Magnetization steps of spins 1 on a ring of 13 with second-neighbour bonds

All 13 sites have spin s = 1. H = Σ J Sᵢ·Sⱼ over 26 bonds:
J = 1 on the path 1–2–…–13, 1–3, 1–12, 1–13, 2–4, 2–13, 3–5, 4–6, 5–7, 6–8, 7–9, 8–10, 9–11, 10–12, 11–13
Bound the lowest energy E(S) of each total spin. With M the total Sᶻ, which M are provably the ground state's in H − hM?

Bounds on E(S) are rounded outwards (lower ones down, upper ones up), and the largest ε is rounded up. Gaps, steps and percentages come from the printed numbers.

The polarized state has E(13) = 26×1 = 26. A magnon Σ uᵢS⁻ᵢ lowers this by ε if εuᵢ = Σⱼ J sⱼ(uᵢ − uⱼ). Here Σⱼ J sⱼ is 4 on every site, which leads to ε(ε⁶ − 26ε⁵ + 273ε⁴ − 1469ε³ + 4212ε² − 5941ε + 3029)² = 0. The largest ε is just under 6.2063 (2-fold). With each spin split into 2s spins 1/2, magnons are bosons whose hard cores and SᶻSᶻ repulsion (J > 0) only raise the energy, so E(13 − k) ≥ 26 − 6.2063k, and ε is the saturation field.

For S = 1, split H − 1.5M into solvable pieces and their symmetry images, whose minima add up to a lower bound. S(A) sums the spins on the sites A, and a ⊗ b → c gives the sizes of two spins and of their sum. M′ is a piece's own M:
  0.25 S₁·S(3,12) is least at 1 ⊗ 2 → 1: 0.25×(−3) = −0.75 [13 images]
  0.25 S(1,2,3)² − 0.5M′ is least at spin 0: 0.25×0 − 0.5×0 = 0 [13 images]
Bonds in several pieces get their full J: 2×0.5 = 1 on 1–2; 0.5 + 2×0.25 = 1 on 1–3 (and bonds equivalent by symmetry). The pieces' fields total 3×0.5 = 1.5 on every site. Subtract the squares' s(s+1) terms, 19.5. The sum is −13×0.75 − 19.5 = −29.25, so at M = S, E(S) ≥ −29.25 + 1.5S.

A moment bound minimizes ⟨H⟩ requiring only ⟨O†O⟩ ≥ 0 for spin polynomials O of a given degree (at degree 3, scalars and vectors on connected sites), and that S² acts as S(S+1) in the moments used. From degree 2 it also uses two facts about a sector's lowest state: ⟨[H, Sᵢ·Sⱼ×Sₖ]⟩ = 0, and ⟨[O, [H, O]]⟩ ≥ 0 for O = Σ c Sᵢ·Sⱼ. At S = 1 the sizes are 6 (<0.1 s), 153 (0.2 s) and 894 (2 s) moments. Certified bounds on E(S), with the pieces retuned for each S:
S | multiplets | magnons ≥ | pieces ≥ | degree 1 ≥ | degree 2 ≥ | degree 3 ≥ | trial ≤
12 | 12 | 19.793 | 19.500 | 8.556 | 19.442 | 19.768 | 19.794
11 | 78 | 13.587 | 13.000 | 2.827 | 13.375 | 13.776 | 13.904
10 | 351 | 7.381 | 6.500 | −2.424 | 7.798 | 8.238 | 8.467
9 | 1209 | 1.174 | 0.000 | −7.198 | 2.713 | 3.163 | 3.480
8 | 3354 | −5.032 | −5.500 | −11.495 | −1.879 | −1.439 | −1.045
7 | 7722 | −11.238 | −10.500 | −15.314 | −5.976 | −5.563 | −5.102
6 | 15,015 | −17.445 | −15.000 | −18.656 | −9.578 | −9.198 | −8.683
5 | 24,882 | −23.651 | −19.000 | −21.520 | −12.684 | −12.328 | −11.778
4 | 35,178 | −29.857 | −22.500 | −23.907 | −15.286 | −14.939 | −14.380
3 | 42,042 | −36.063 | −24.750 | −25.817 | −17.377 | −17.018 | −16.484
2 | 41,262 | −42.270 | −26.250 | −27.249 | −18.941 | −18.555 | −18.085
1 | 30,537 | −48.476 | −27.750 | −28.204 | −19.962 | −19.545 | −19.177
0 | 11,298 | −54.682 | −29.250 | −28.682 | −20.443 | −19.991 | −19.754

Relative to the spectrum's width, about 26 + 19.754 = 45.754, the worst gaps to the trial energies are 76% for magnons (at S = 0), 21% for pieces (at S = 0), 25% for degree 1 (at S = 12), 2.0% for degree 2 (at S = 4) and 1.2% for degree 3 (at S = 4).

M = S is lowest wherever its trial energy − hS is below the lower bound − hS′ of every other spin S′. That proves these steps below saturation:
  M = 0 between h = 0 and −19.545 + 19.754 = 0.209
  M = 10 between h = 8.467 − 3.163 = 5.304 and 13.776 − 8.467 = 5.309
  M = 11 between h = 13.904 − 8.238 = 5.666 and 19.793 − 13.904 = 5.889
  M = 12 between h = 19.794 − 13.776 = 6.018 and 26 − 19.794 = 6.206
The widest of these, at 11/13 of the full M, spans 3.6% of the saturation field. The table leaves M = 1, 2, 3, 4, 5, 6, 7, 8 and 9 undecided.